A relativistic kinetic energy with a linear-plus-quartic potential in two dimensions

(a) A particle in two dimensions has H = √(p² + M²) + V with M = 1 and V = r⁴ + r (ħ = c = 1). Enclose its lowest energy E₀ with angular momentum ℓ = 2.
(b) As in (a), with V = r⁴ + 2r.
(c) As in (a), with V = r⁴ + 9r.

Bounds are rounded outwards (lower ones down, upper ones up). Gaps and percentages come from the rounded numbers as printed.

(a) Writing ψ = r²e^(2iθ)f(r) makes f a radial function in 6 dimensions, on which |p| acts as it does there. As e^(−t|p|) preserves positivity, Barta's |p| ≥ (|p|φ)/φ holds for φ > 0. On the Poisson kernel b(b² + r²)^(−7/2), and on its integral over b, |p| acts as −∂/∂b. By Cauchy–Schwarz, √(p² + M²) ≥ k|p| + M√(1 − k²) for 0 ≤ k ≤ 1.

φ = (1 + r²)^(−5/2) gives |p| ≥ 5/(1 + r²). With k = 24/25 and U = V + (24/25)(5/(1 + r²)),
  (r² + 1)(U − 49/12) = r⁶ + r⁴ + r³ − 49r²/12 + r + 43/60 = r(r − 3/4)²(r³ + 3r²/2 + 43r/16 + 67/16) + (527/768)(r − 1)² + 13r/768 + 39/1280 ≥ 0
so E₀ ≥ 49/12 + 7/25 = 1309/300 > 4.36.

φ = (36/25 + r²)^(−7/2) gives |p| ≥ (36/5 − 5r²/6)/(36/25 + r²). With k = 24/25 and U = V + (24/25)((36/5 − 5r²/6)/(36/25 + r²)),
  (25r² + 36)(U − 64/15) = 25r⁶ + 36r⁴ + 25r³ − 380r²/3 + 36r + 96/5 = (r − 4/5)²(25r⁴ + 40r³ + 250r²/3 + 525r/4 + 30) + 2r⁴/3 + 89r³/60 ≥ 0
so E₀ ≥ 64/15 + 7/25 = 341/75 > 4.54.

Upper bound. The state f = e^(−a²r²/2) has ⟨H⟩ ≤ √(3a² + 1) + 12/a⁴ + 15√π/(16a), by concavity of the root. That is least near a = 2.06, and a = 2 gives E₀ ≤ √13 + 3/4 + 15√π/32 < 5.19.

So 4.54 ≤ E₀ ≤ 5.19, a gap of 16% of the height above M + min V (4.05). Numerically (uncertified) E₀ ≈ 5.049. On the same scale the lower bounds 4.36 and 4.54 miss it by 17% and 13%, and the upper by 3.5%.

(b) φ = (4/9 + r²)^(−5/2) gives |p| ≥ (10/3)/(4/9 + r²). With k = 24/25 and U = V + (24/25)((10/3)/(4/9 + r²)),
  (9r² + 4)(U − 59/12) = 9r⁶ + 4r⁴ + 18r³ − 177r²/4 + 8r + 137/15 = r(r − 5/6)²(9r³ + 15r² + 91r/4 + 91/2) + (2273/144)(r − 3/4)² + 23r/288 + 977/3840 ≥ 0
so E₀ ≥ 59/12 + 7/25 = 1559/300 > 5.19.

φ = (1 + r²)^(−7/2) gives |p| ≥ (6 − r²)/(1 + r²). With k = 24/25 and U = V + (24/25)((6 − r²)/(1 + r²)),
  (r² + 1)(U − 128/25) = r⁶ + r⁴ + 2r³ − 152r²/25 + 2r + 16/25 = (r − 4/5)²(r⁴ + 8r³/5 + 73r²/25 + 45r/8 + 1) + 23r³/1000 + 32r²/625 ≥ 0
so E₀ ≥ 128/25 + 7/25 = 27/5 = 5.4.

Upper bound. The state f = e^(−a²r²/2) has ⟨H⟩ ≤ √(3a² + 1) + 12/a⁴ + 15√π/(8a), by concavity of the root. That is least near a = 2.18, and a = 7/3 gives E₀ ≤ 2√39/3 + 972/2401 + 45√π/56 < 6.00.

So 5.40 ≤ E₀ ≤ 6.00, a gap of 12% of the height above M + min V (4.82). Numerically (uncertified) E₀ ≈ 5.824. On the same scale the lower bounds 5.19 and 5.40 miss it by 13% and 8.8%, and the upper by 3.7%.

(c) φ = (1/4 + r²)^(−5/2) gives |p| ≥ (5/2)/(1/4 + r²). With k = 24/25 and U = V + (24/25)((5/2)/(1/4 + r²)),
  (4r² + 1)(U − 187/20) = 4r⁶ + r⁴ + 36r³ − 187r²/5 + 9r + 1/4 = r(r − 1/2)²(4r³ + 4r² + 4r + 39) + (3/5)(r − 5/8)² + 1/64 ≥ 0
so E₀ ≥ 187/20 + 7/25 = 963/100 = 9.63.

Upper bound. The state f = e^(−a²r²/2) has ⟨H⟩ ≤ √(3a² + 1) + 12/a⁴ + 135√π/(16a), by concavity of the root. That is least near a = 3.12, and a = 3 gives E₀ ≤ 2√7 + 4/27 + 45√π/16 < 10.43.

So 9.63 ≤ E₀ ≤ 10.43, a gap of 8.7% of the height above M + min V (9.17). Numerically (uncertified) E₀ ≈ 10.166. On the same scale the lower bound misses it by 5.8%, and the upper by 2.9%.